Delsarte–Yudin bounds for 71 particles on the sphere S⁴ with the image-screened repulsion 1/r − 1/√(r² + 1)

N = 71 classical particles lie on the unit sphere in ℝ⁵, and r is the chord between two. The energy E sums 1/r − 1/√(r² + 1) over all 2485 pairs, and E₀ is its minimum.

Bounds are rounded outwards (lower ones down, upper ones up). Gaps come from the printed bounds.

Write 1/r − 1/√(r² + 1) as f(t), with t = x·y = 1 − r²/2. The zonal polynomials of S⁴ are P₁ = t, P₂ = (5t² − 1)/4, P₃ = (7t³ − 3t)/4, P₄ = (21t⁴ − 14t² + 1)/8, P₅ = (33t⁵ − 30t³ + 5t)/8, P₆ = (429t⁶ − 495t⁴ + 135t² − 5)/64, … By the addition theorem, each structure factor S_k = 1 + (2/71) Σ_pairs P_k(t) is a sum of squares. For h = Σ c_k P_k,
E = 2520.5 c₀ − 35.5 h(1) + Σ_pairs (f − h) + 35.5 Σ_(k≥1) c_k S_k,
so E₀ ≥ 2520.5 c₀ − 35.5 h(1) if h ≤ f and c₁, c₂, … ≥ 0.

Where should h touch f? The uniform moments are ⟨t^j⟩ = 0, 1/5, 0, 3/35, 0, 1/21, 0, 1/33, … If S₁ to S_m vanished, a particle's 70 partners would have Σ t^j = 71⟨t^j⟩ − 1 = −1, 66/5, −1, 178/35, −1, 50/21, −1, 38/33, … up to j = m. Rule m, the Gauss or Radau quadrature for these sums, puts w partners at each root t of a polynomial. As f's derivatives are nonnegative, its Hermite interpolant there is an h ≤ f. Each has c_k ≥ 0, and proves E₀ ≥ 35.5 Σ w f. The last column is the rule's own 1 + Σ w P_(m+1)(t), which no real configuration can make negative. All entries are calculated from the unrounded t and w.
m | polynomial | t (w) | f(t) | lower bound | S_(m+1)
1 | 70t + 1 | −0.014 (70) | 0.1275 | 316 | −16
2 | (t + 1)(345t − 61) | −1 (11.37), 0.177 (58.63) | 0.05279, 0.1646 | 363.9 | −18
3 | 325t² + 20t − 61 | −0.465 (33.67), 0.404 (36.33) | 0.07977, 0.2403 | 405.2 | −6.7
4 | (t + 1)(427t² − 82t − 61) | −1 (3.23), −0.294 (38.74), 0.486 (28.03) | 0.05279, 0.09369, 0.2841 | 417.5 | −6.4
5 | 357t³ + 70t² − 133t − 10 | −0.682 (14.31), −0.073 (35.39), 0.559 (20.3) | 0.06652, 0.1188, 0.3362 | 425.31 | −2.1
6 | (t + 1)(861t³ − 7t² − 287t + 1) | −1 (1.03), −0.575 (18.4), 0.003 (32.46), 0.580 (18.11) | 0.05279, 0.07255, 0.1303, 0.3536 | 426.82 | −0.14
7 | 441t⁴ + 420t³ − 154t² − 140t + 1 | −0.974 (1.27), −0.566 (18.47), 0.007 (32.22), 0.580 (18.03) | 0.05373, 0.07310, 0.1309, 0.3542 | 426.85 | 5.8
At m = 8, the rule has a root outside (−1, 1). Rule 7 has S₉ = 0.77, S₁₀ = −1.4, S₁₁ = 0.51, S₁₂ = 1.7, S₁₃ = 0.78.

For an explicit h of degree 5, round the nodes to −0.7, −0.7, −0.05, −0.05, 0.55, 0.55 (doubled where h is tangent). Calculated unrounded and shown to 5 decimals, f's divided differences are
order 0: 0.06559, 0.06559, 0.1221, 0.1221, 0.32862, 0.32862
order 1: 0.05116, 0.08694, 0.14539, 0.34419, 0.78938
order 2: 0.05504, 0.08993, 0.33133, 0.74199
order 3: 0.05367, 0.19312, 0.68444
order 4: 0.11156, 0.39305
order 5: 0.22519
h = 0.06559 + 0.05116(t + 0.7) + 0.05504(t + 0.7)² + 0.05367(t + 0.7)²(t + 0.05) + 0.11156(t + 0.7)²(t + 0.05)² + 0.22519(t + 0.7)²(t + 0.05)²(t − 0.55)
= 0.12968 + 0.1579t + 0.13691t² + 0.17766t³ + 0.3255t⁴ + 0.22519t⁵
= 0.18496 + 0.28766 P₁ + 0.28313 P₂ + 0.21851 P₃ + 0.124 P₄ + 0.05459 P₅.
Here f − h = (t + 0.7)²(t + 0.05)²(t − 0.55)² f⁽⁶⁾(ξ)/720 ≥ 0, h(1) = 1.153 and E₀ ≥ 425.2.

Rule 7 violates S₁₀ ≥ 0. Linear programs go further, with h ≤ f proved in interval arithmetic.
degree | k > 7 held at S_k ≈ 0 | nearest shells t (w) with w ≥ 0.01, uncertified | lower bound | next S_k ≤ −0.002 (k ≤ 24) | seconds
10 | 10 | −0.284 (6.2), 0.029 (29.28), 0.582 (17.78) | 426.940 | S₁₁ = −0.50 | 0.07
11 | 9, 10, 11 | −0.125 (13.09), 0.064 (21.31), 0.583 (17.63) | 426.973 | S₁₅ = −0.066 | 0.08
15 | 9, 10, 11, 15 | −0.114 (14.11), 0.069 (20.16), 0.583 (17.61) | 426.977 | S₂₃ = −0.046 | 0.06
23 | 9, 10, 11, 15, 23 | −0.108 (14.34), 0.071 (19.77), 0.583 (17.61) | 426.977 | – | 0.1

The best of 1000 numerical descents has, numerically, 35 kinds of site, with t from −0.996 to 0.668. Its verified energy gives 426.977 ≤ E₀ ≤ 427.902. Random positions average 497.00, so the correlation energy (the amount that the upper bound saves) is 69.10. Relative to the correlation energy, the gap is 162% at degree 1, 93% at 2, 33% at 3, 15% at 4, 3.8% at 5, 1.6% at 6, 1.5% at 7, 1.4% at 10, 1.3% at 11, 1.3% at 15 and 1.3% at 23.

Of the remaining gap of 0.925, Σ (f − h) supplies 56.0% (all shares are uncertified, and from unrounded values). Here the trial's pairs are assigned to the relaxed optimum's nearest shell in t:
r | partners, relaxed | partners, trial | share of gap
0.913 | 17.6 | 18 | 43.8%
1.363 | 19.8 | 19.18 | 3.8%
1.489 | 14.3 | 11.83 | 0.1%
1.669 | 0.56 | 7.58 | under 0.1%
1.785 | 16.8 | 12.2 | 2.5%
1.999 | 0.97 | 1.21 | 5.8%
The S_k supply 44.0%, with 12.0% from those that the next table leaves out. Forbidding P_k at degree 23 adds the last column to the relative gap. A 0 means zero within the solvers' tolerance.
k | c_k | relaxed S_k | trial S_k | share of gap | loss
1 | 0.295 | 0 | 6.6×10⁻⁷ | under 0.1% | 349%
2 | 0.301 | 0 | 0.00057 | 0.7% | 139%
5 | 0.0780 | 0 | 0.018 | 5.5% | 11%
6 | 0.0238 | 0 | 0.15 | 14.0% | 1.7%
7 | 0 | 0.20 | 0.98 | 0% | 0
8 | 0 | 5.6 | 3.7 | 0% | 0
9 | 0.00167 | 0 | 0.75 | 4.8% | 0.0031%
10 | 0.00602 | 0 | 0.30 | 7.0% | 0.17%

No slack term can exceed the gap, so a ground state has every r ≥ 0.33 (by interval bounds on the last f − h; the trial's least is 0.815) and S₁ ≤ 0.925/(35.5c₁) ≤ 0.089, or |Σx| ≤ 2.6.